Three-index conditions on a few orbitals: LiCH₂, (5e, 8o)

The model geometry is planar C2v, with these bond lengths in Å: Li–C 1.91; each C–H 1.11. Angle: H1–C–H2 105°. H is the Coulomb Hamiltonian of 5 electrons in the 8 natural orbitals of a ²B₁ CASSCF/cc-pVDZ solution, with 3 inner orbitals (3 a₁) kept full. This finite model is defined by its integrals in double precision, and its lower bounds say nothing about the continuum.

Orbitals (C2v labels; main atomic weights; outer means beyond the valence shells):
1 (a₁): σ(C–H); H 1s 45%, C 2p 39%
2 (b₂): σ(C–H); C 2p 53%, H 1s 47%
3 (b₁): C 2pπ
4 (a₁): σ*(C–H); H 1s 53%, C 2s 23%
5 (b₂): σ*(C–H); H 1s 50%, C 2p 43%
6 (b₂): outer
7 (b₁): partly outer C p
8 (a₁): outer

The determinant Φ with occupations |22100000⟩ and unpaired spins up lies at −46.3976 hartree. E is H's lowest doublet eigenvalue, in millihartree (mEh) from there, and −E will be called the correlation energy. On which orbitals must T1 and T2′ be imposed to mend the DQG lower bound?

Energy bounds are rounded outwards (lower ones down, upper ones up). The gaps and percentages that follow come from the printed numbers.

⟨H⟩ is linear in the one- and two-electron density matrices (the moments), so its minimum under conditions that every state obeys is a lower bound, here certified in interval arithmetic. The minimizing moments are called the optimum. With annihilators a, occupations n = a†a and their total N, ⟨B†B⟩ ≥ 0 for any linear combination B of monomials aa (D), a†a† (Q) or a†a (G). For aaa (T1) or a†aa (T2), the three-electron terms cancel in ⟨B†B + BB†⟩ ≥ 0. T2′ is ⟨B†B + CC†⟩ ≥ 0, where C is of type a†aa and B adds single annihilators to it. With S_z = S = 1/2, the sum rules are ⟨X(N↑ − 3)⟩ = ⟨X(N↓ − 2)⟩ = ⟨XS₊⟩ = 0 for X = 1 or a†a.

Full CI (252 ²B₁ functions) gives a state Ψ with the leading weights |22100000⟩ 0.967, |11111000⟩ 0.0071, |20102000⟩ 0.0042, |02120000⟩ 0.0042, |12010010⟩ 0.0027, |21001010⟩ 0.0023 and occupations 1.972, 1.970, 0.993, 0.023, 0.020, 0.008, 0.007, 0.006. Ψ proves E ≤ −60.6468 and is numerically exact, so a lower bound's gap to that is its own slack. DQG gives E ≥ −65.20 in 1.4 s, a gap of 4.5532 mEh, or 7.5% of the correlation energy.

Restricted to k orbitals, T1 and T2′ are matrices with one row for each operator, or C(2k,3) + 2k C(2k,2) + 2k rows. The DQG optimum, with (uncertified) occupations 1.968, 1.967, 0.993, 0.025, 0.022, 0.009, 0.008, 0.007, violates them by over 10⁻⁵ on 1 of the 28 pairs, 17 of the 56 triples and 54 of the 70 quadruples of orbitals. An eigenvalue is the least value of a condition's mean square over B with coefficients of norm 1. Each line below adds the conditions on one of the most violated sets to DQG, or on all sets of a size at once, as separate matrices.
orbitals | rows | lowest eigenvalue | E ≥ | DQG gap closed
{4,6} | 32 | −0.00017 | −65.20 | 0%
{2,5,6} | 116 | −0.0013 | −65.06 | 3.1%
{4,5,6} | 116 | −0.0013 | −65.16 | 0.9%
{1,4,5} | 116 | −0.0013 | −65.16 | 0.9%
{1,3,4,7} | 288 | −0.0025 | −64.90 | 6.6%
{1,2,4,5} | 288 | −0.0022 | −64.87 | 7.2%
{1,4,5,6} | 288 | −0.0017 | −65.06 | 3.1%
{4,5,6,8} | 288 | −0.0017 | −65.09 | 2.4%
all pairs | 896 | – | −65.20 | 0%
all triples | 6496 | – | −64.93 | 5.9%

Now grow the best of those quadruples, 1, 2 [σ(C–H)] and 4, 5 [σ*(C–H)], by adding each time the orbital that exposes the lowest eigenvalue. The DQG optimum violates T1 on the set. Take B₁ = a₅↑a₁↓a₁↑, B₂ = a₄↑a₂↑a₁↓ and B₃ = a₅↑a₂↓a₂↑ (braces are anticommutators).
rounded mean of | Ψ | DQG
{B₁†, B₁} = n₁↑n₁↓n₅↑ + (1−n₁↑)(1−n₁↓)(1−n₅↑) = 1 − n₁↑ − n₁↓ − n₅↑ + n₁↑n₁↓ + n₁↑n₅↑ + n₁↓n₅↑ | 0.01141 | 0.01461
{B₂†, B₂} = n₁↓n₂↑n₄↑ + (1−n₁↓)(1−n₂↑)(1−n₄↑) | 0.00663 | 0.00474
{B₃†, B₃} = n₂↑n₂↓n₅↑ + (1−n₂↑)(1−n₂↓)(1−n₅↑) | 0.00400 | 0.00196
{B₁†, B₂} = −[n₁↓ + (1−n₁↓)]a†₁↑a†₅↑a₄↑a₂↑ = −a†₁↑a†₅↑a₄↑a₂↑ | −0.00702 | −0.00789
{B₁†, B₃} = [n₅↑ + (1−n₅↑)]a†₁↑a†₁↓a₂↓a₂↑ = a†₁↑a†₁↓a₂↓a₂↑ | 0.00516 | 0.00467
{B₂†, B₃} = −[n₂↑ + (1−n₂↑)]a†₁↓a†₄↑a₅↑a₂↓ = −a†₁↓a†₄↑a₅↑a₂↓ | −0.00269 | −0.00135
For B = B₁ + B₂ − B₃, the last column gives ⟨B†B + BB†⟩ = 0.01461 + 0.00474 + 0.00196 − 2×0.00789 − 2×0.00467 + 2×0.00135 = −0.00111, against 0.00306 in Ψ.
The DQG optimum violates T2′ on the set. Take B₁ = a†₄↓a₄↑a₂↑ and B₂ = a†₅↓a₄↑a₁↑.
rounded mean of | Ψ | DQG
{B₁†, B₁} = n₂↑n₄↑(1−n₄↓) + (1−n₂↑)(1−n₄↑)n₄↓ = n₄↓ + n₂↑n₄↑ − n₂↑n₄↓ − n₄↑n₄↓ | 0.0066 | 0.0050
{B₂†, B₂} = n₁↑n₄↑(1−n₅↓) + (1−n₁↑)(1−n₄↑)n₅↓ | 0.0030 | 0.0002
{B₁†, B₂} = −[n₄↑ + (1−n₄↑)]a†₂↑a†₅↓a₄↓a₁↑ = −a†₂↑a†₅↓a₄↓a₁↑ | −0.0027 | −0.0024
In the last column the cross term's size exceeds the Cauchy–Schwarz limit √(0.0050×0.0002) = 0.0010. For B = B₁ + 2B₂, ⟨B†B + BB†⟩ = 0.0050 + 4×0.0002 − 4×0.0024 = −0.0038, against 0.0078 in Ψ. With 288 rows on {1,2,4,5} (1.7 s), E ≥ −64.87: 7.2% of the DQG gap is closed.

Adding orbital 3, 6, 7 or 8 would expose an eigenvalue of −0.00065, −0.0018, −0.00027 or −0.0021, so 8 [outer] is next. The previous optimum violates T2′ on the enlarged set. Take B₁ = a†₄↓a₄↑a₂↑, B₂ = a†₅↓a₈↑a₁↑ and B₃ = a†₅↓a₄↑a₁↑, with {B₁†, B₂} = 0.
rounded mean of | Ψ | optimum
{B₁†, B₁} = n₂↑n₄↑(1−n₄↓) + (1−n₂↑)(1−n₄↑)n₄↓ = n₄↓ + n₂↑n₄↑ − n₂↑n₄↓ − n₄↑n₄↓ | 0.00662 | 0.00509
{B₂†, B₂} = n₁↑(1−n₅↓)n₈↑ + (1−n₁↑)n₅↓(1−n₈↑) | 0.00445 | 0.00376
{B₃†, B₃} = n₁↑n₄↑(1−n₅↓) + (1−n₁↑)(1−n₄↑)n₅↓ | 0.00304 | 0.00144
{B₁†, B₃} = −[n₄↑ + (1−n₄↑)]a†₂↑a†₅↓a₄↓a₁↑ = −a†₂↑a†₅↓a₄↓a₁↑ | −0.00269 | −0.00237
{B₂†, B₃} = [n₁↑(1−n₅↓) − (1−n₁↑)n₅↓]a†₈↑a₄↑ = (n₁↑ − n₅↓)a†₈↑a₄↑ | −0.00160 | −0.00143
For B = B₁ + B₂ + 2B₃, the last column gives ⟨B†B + BB†⟩ = 0.00509 + 0.00376 + 4×0.00144 − 4×0.00237 − 4×0.00143 = −0.00059, against 0.00607 in Ψ. With 580 rows on {1,2,4,5,8} (3.8 s), E ≥ −64.17: 23% of the DQG gap is closed.

Adding orbital 3, 6 or 7 would expose an eigenvalue of −0.00095, −0.0024 or −0.00046, so 6 [outer] is next. The previous optimum violates T2′ on the enlarged set. Take B₁ = a†₅↓a₆↓a₄↑, B₂ = a†₅↓a₈↓a₅↑ and B₃ = a†₆↑a₅↑a₄↑.
rounded mean of | Ψ | optimum
{B₁†, B₁} = n₄↑(1−n₅↓)n₆↓ + (1−n₄↑)n₅↓(1−n₆↓) = n₅↓ − n₄↑n₅↓ + n₄↑n₆↓ − n₅↓n₆↓ | 0.0067 | 0.0069
{B₂†, B₂} = n₅↑(1−n₅↓)n₈↓ + (1−n₅↑)n₅↓(1−n₈↓) | 0.0053 | 0.0053
{B₃†, B₃} = n₄↑n₅↑(1−n₆↑) + (1−n₄↑)(1−n₅↑)n₆↑ | 0.0039 | 0.0016
{B₁†, B₂} = [(1−n₅↓) + n₅↓]a†₄↑a†₆↓a₈↓a₅↑ = a†₄↑a†₆↓a₈↓a₅↑ | −0.0001 | −0.0001
{B₁†, B₃} = [n₄↑ + (1−n₄↑)]a†₆↑a†₆↓a₅↓a₅↑ = a†₆↑a†₆↓a₅↓a₅↑ | 0.0030 | 0.0036
{B₂†, B₃} = −[n₅↑ + (1−n₅↑)]a†₆↑a†₈↓a₅↓a₄↑ = −a†₆↑a†₈↓a₅↓a₄↑ | −0.0018 | −0.0019
For B = B₁ − B₂ − 2B₃, the last column gives ⟨B†B + BB†⟩ = 0.0069 + 0.0053 + 4×0.0016 + 2×0.0001 − 4×0.0036 − 4×0.0019 = −0.0032, against 0.0086 in Ψ. With 1,024 rows on {1,2,4,5,6,8} (6.2 s), E ≥ −62.368: 62% of the DQG gap is closed.

Adding orbital 3 or 7 would expose an eigenvalue of −0.00099 or −0.00066, so 3 [C 2pπ] is next. The previous optimum violates T2′ on the enlarged set. Take B₁ = a†₁↑a₅↓a₃↓, B₂ = a†₂↑a₄↓a₃↓ and B₃ = a†₅↑a₃↓a₁↓.
rounded mean of | Ψ | optimum
{B₁†, B₁} = (1−n₁↑)n₃↓n₅↓ + n₁↑(1−n₃↓)(1−n₅↓) = n₁↑ − n₁↑n₃↓ − n₁↑n₅↓ + n₃↓n₅↓ | 0.97836 | 0.97760
{B₂†, B₂} = (1−n₂↑)n₃↓n₄↓ + n₂↑(1−n₃↓)(1−n₄↓) | 0.97603 | 0.97533
{B₃†, B₃} = n₁↓n₃↓(1−n₅↑) + (1−n₁↓)(1−n₃↓)n₅↑ | 0.00298 | 0.00280
{B₁†, B₂} = −[n₃↓ + (1−n₃↓)]a†₂↑a†₅↓a₄↓a₁↑ = −a†₂↑a†₅↓a₄↓a₁↑ | −0.00269 | −0.00286
{B₁†, B₃} = [n₃↓ + (1−n₃↓)]a†₅↑a†₅↓a₁↓a₁↑ = a†₅↑a†₅↓a₁↓a₁↑ | −0.02244 | −0.02233
{B₂†, B₃} = [n₃↓ + (1−n₃↓)]a†₄↓a†₅↑a₂↑a₁↓ = a†₄↓a†₅↑a₂↑a₁↓ | 0.04732 | 0.04809
For B = B₁ − 2B₂ + 38B₃, the last column gives ⟨B†B + BB†⟩ = 0.97760 + 4×0.97533 + 1444×0.00280 + 4×0.00286 − 76×0.02233 − 152×0.04809 = −0.07320, against 0.29828 in Ψ. With 1,652 rows on {1,2,3,4,5,6,8} (8.0 s), E ≥ −61.945: 71% of the DQG gap is closed.

Orbital 7 [partly outer C p] comes last. The previous optimum violates T1 on the enlarged set. Take B₁ = a₄↑a₃↑a₂↑ and B₂ = a₇↑a₂↑a₁↑.
rounded mean of | Ψ | optimum
{B₁†, B₁} = n₂↑n₃↑n₄↑ + (1−n₂↑)(1−n₃↑)(1−n₄↑) = 1 − n₂↑ − n₃↑ − n₄↑ + n₂↑n₃↑ + n₂↑n₄↑ + n₃↑n₄↑ | 0.0080 | 0.0083
{B₂†, B₂} = n₁↑n₂↑n₇↑ + (1−n₁↑)(1−n₂↑)(1−n₇↑) | 0.0046 | 0.0036
{B₁†, B₂} = −[n₂↑ + (1−n₂↑)]a†₃↑a†₄↑a₇↑a₁↑ = −a†₃↑a†₄↑a₇↑a₁↑ | 0.0056 | 0.0059
In the last column the cross term's size exceeds the Cauchy–Schwarz limit √(0.0083×0.0036) = 0.0055. For B = 2B₁ − 3B₂, ⟨B†B + BB†⟩ = 4×0.0083 + 9×0.0036 − 12×0.0059 = −0.0052, against 0.0062 in Ψ.
The previous optimum violates T2′ on the enlarged set. Take B₁ = a†₁↓a₇↓a₇↑, B₂ = a†₁↓a₇↑a₃↓ and B₃ = a†₄↑a₇↑a₃↑.
rounded mean of | Ψ | optimum
{B₁†, B₁} = (1−n₁↓)n₇↑n₇↓ + n₁↓(1−n₇↑)(1−n₇↓) = n₁↓ − n₁↓n₇↑ − n₁↓n₇↓ + n₇↑n₇↓ | 0.9805 | 0.9805
{B₂†, B₂} = (1−n₁↓)n₃↓n₇↑ + n₁↓(1−n₃↓)(1−n₇↑) | 0.9802 | 0.9802
{B₃†, B₃} = n₃↑(1−n₄↑)n₇↑ + (1−n₃↑)n₄↑(1−n₇↑) | 0.0013 | 0.0007
{B₁†, B₂} = −[(1−n₁↓)n₇↑ − n₁↓(1−n₇↑)]a†₇↓a₃↓ = (n₁↓ − n₇↑)a†₇↓a₃↓ | 0.0000 | 0.0004
{B₁†, B₃} = [n₇↑ + (1−n₇↑)]a†₄↑a†₇↓a₃↑a₁↓ = a†₄↑a†₇↓a₃↑a₁↓ | 0.0156 | 0.0195
{B₂†, B₃} = [n₇↑ + (1−n₇↑)]a†₃↓a†₄↑a₃↑a₁↓ = a†₃↓a†₄↑a₃↑a₁↓ | 0.0263 | 0.0266
For B = B₁ + B₂ − 31B₃, the last column gives ⟨B†B + BB†⟩ = 0.9805 + 0.9802 + 961×0.0007 + 2×0.0004 − 62×0.0195 − 62×0.0266 = −0.2240, against 0.6122 in Ψ. With 2,496 rows on {1,2,3,4,5,6,7,8} (16 s), E ≥ −60.7370: 98% of the DQG gap is closed, and 0.0902 mEh (0.15% of the correlation energy) is left.

So 6 of the 8 orbitals, with 41% of the rows, bring 63% of what all 8 gain.